Zero-point energy of ²⁰⁵Tl₂ from local energies

The ³Π state of ²⁰⁵Tl₂, not rotating and with electron spin ignored, is modelled in cm⁻¹ on the whole line by

H = −0.1645 d²/dx² + V, V = 8490y² − 300y³ + 1100y⁴, y = 1 − e⁻ˣ < 1.

Here x = 1(r − 3.181) for a bond length r in Å, and the reduced mass 102.49 u gives the kinetic coefficient K = 0.1645. V was fitted to B3LYP/def2-TZVPP energies from 2.91 to 3.58 Å (rms error 0.3 cm⁻¹ about its unrounded minimum) and made to keep a single well outside that range; the rounded numbers define H.

Enclose the lowest eigenvalue E₀, and test the spectroscopic formulas for ²⁰⁵Tl₂ against it. All claims are about this model, not about experiment.

Bounds, including any figure marked "at least", are rounded outwards (lower ones down, upper ones up). Slacks and percentages come from the printed numbers.

Expanding, V = 8490(x² − 1.035x³ + 0.7659x⁴ + …). Perturbation theory then gives levels Y₀₀ + ωₑ(v + ½) − ωₑxₑ(v + ½)², with ωₑ = 2√(0.1645·8490) = 74.7423575, ωₑxₑ = 0.1416342 and Dunham's constant Y₀₀ = 0.0086742.

A Morse curve D(y − η)² has levels (2v + 1)√(KD)(1 − η) − K(v + ½)². With D = 8473.7 and η = 3.4×10⁻⁵, V minus that curve is about −9.796×10⁻⁶ + 0.5762y + 16.3y² − 300y³ + 1100y⁴, which is at least −0.0041 (lowest at y = −0.013). So

E₀ ≥ √(0.1645·8473.7)·0.999966 − 0.1645/4 − 0.0041 ≥ 37.288.

For A = d/dx + W(y), H = K A†A + U with U = V − KW² + K(1 − y)dW/dy, so E₀ ≥ min U. A linear W repeats the Morse comparison. A term wy² in W would cancel the −300y³ at w ≈ −4.01, and keeps U bounded below for |w| < √(1100/0.1645) = 81.8. Take

W = −0.51764 + 227.25y − 4y²,
U ≈ 37.3385 + 0.002859y − 4.567y² − 0.939y³ + 1097y⁴.

U has minima 37.3338 at y = −0.045 and 37.3338 at y = 0.046, so E₀ ≥ 37.333. That removes 80% of the Morse bound's slack. It is still 0.011 under the best upper bound below, 37.34440126. In an uncertified grid solution the discarded K⟨A†A⟩ accounts for under 10⁻⁵ cm⁻¹, and the rest is the mean of U above the bound.

From above, take φ = exp(−226.87x − 227.4e⁻ˣ). Integrating by parts, 454.8⟨yⁿ⁺¹⟩ = (1.06 − n)⟨yⁿ⟩ + n⟨yⁿ⁻¹⟩, so ⟨y⟩ = 0.002331, ⟨y²⟩ = 0.00219907617, ⟨y³⟩ = 5.7042×10⁻⁶ and ⟨y⁴⟩ = 1.44814×10⁻⁵. The kinetic energy is 0.1645·226.87/2, and

E₀ ≤ ⟨H⟩ ≈ 18.6600575 + 18.6701567 − 0.0017113 + 0.0159296, at most 37.344433.

The local energy Hφ/φ ≈ 37.3611 + 2.244y − 16.42y² − 300y³ + 1100y⁴ has variance σ² = 0.0072686. Also V ≥ 8480(y − 0.0001)² − 0.1, which puts E₁ above 111.5. Temple's inequality, E₀ ≥ ⟨H⟩ − σ²/(E₁ − ⟨H⟩), then lowers ⟨H⟩ by 0.0072686/(111.5 − 37.344433) ≈ 0.0000980, to E₀ ≥ 37.344334.

Now multiply φ by a polynomial F(y). Any positive ψ gives Barta's bound E₀ ≥ min Hψ/ψ, which is the factorization with W = −ψ′/ψ; a linear program chooses F for it. Temple's bound uses the F of lowest energy (Ritz's). Each slack is the distance below 37.34440126, relative to the anharmonic shift |E₀ − ωₑ/2| = 0.0268.

degree ≤ | Barta | slack | Temple | slack | Ritz (upper) | time
0 | 36.436 | 3390% | 37.344334 | 0.25% | 37.344433 | 100 ms
2 | 37.276 | 255% | 37.344334 | 0.25% | 37.344432 | 300 ms
4 | 37.3346 | 37% | 37.34440120 | 0.00022% | 37.34440127 | 500 ms
6 | 37.344317 | 0.31% | 37.34440125 | 3.7×10⁻⁵% | 37.34440126 | 600 ms
8 | 37.3443980 | 0.012% | 37.34440125 | 3.7×10⁻⁵% | 37.34440126 | 1.1 s

Barta's certificate for degree ≤ 4 is F = 1 − 0.0124y + 0.07y² + 1.38y³ + 0.7y⁴. Its local energy dips to 37.33465 at y = −0.043 and 37.33465 at y = 0.043, while φ has an rms width of 0.047 in y. Sturm's theorem shows that neither F nor (H − 37.3346)(Fφ)/φ has a root with y ≤ 1.

Barta's bound passes Temple's for φ alone at degree 8. For ²⁰⁵Tl₂ the best enclosure is 37.34440125 ≤ E₀ ≤ 37.34440126 cm⁻¹. Hence ωₑ/2 = 37.3712 is too high by at least 0.026, ωₑ/2 − ωₑxₑ/4 = 37.33577 is too low by at least 0.0086 and ωₑ/2 − ωₑxₑ/4 + Y₀₀ = 37.3444444 is too high by at least 4.3×10⁻⁵.

Gaps and ratios use the printed bounds unless stated. Intermediate decimals and uncertified values are each rounded from full precision, but the tested formulas use the printed constants. The final lower bound is the table's at degree 6, and the worked certificates are lower rungs.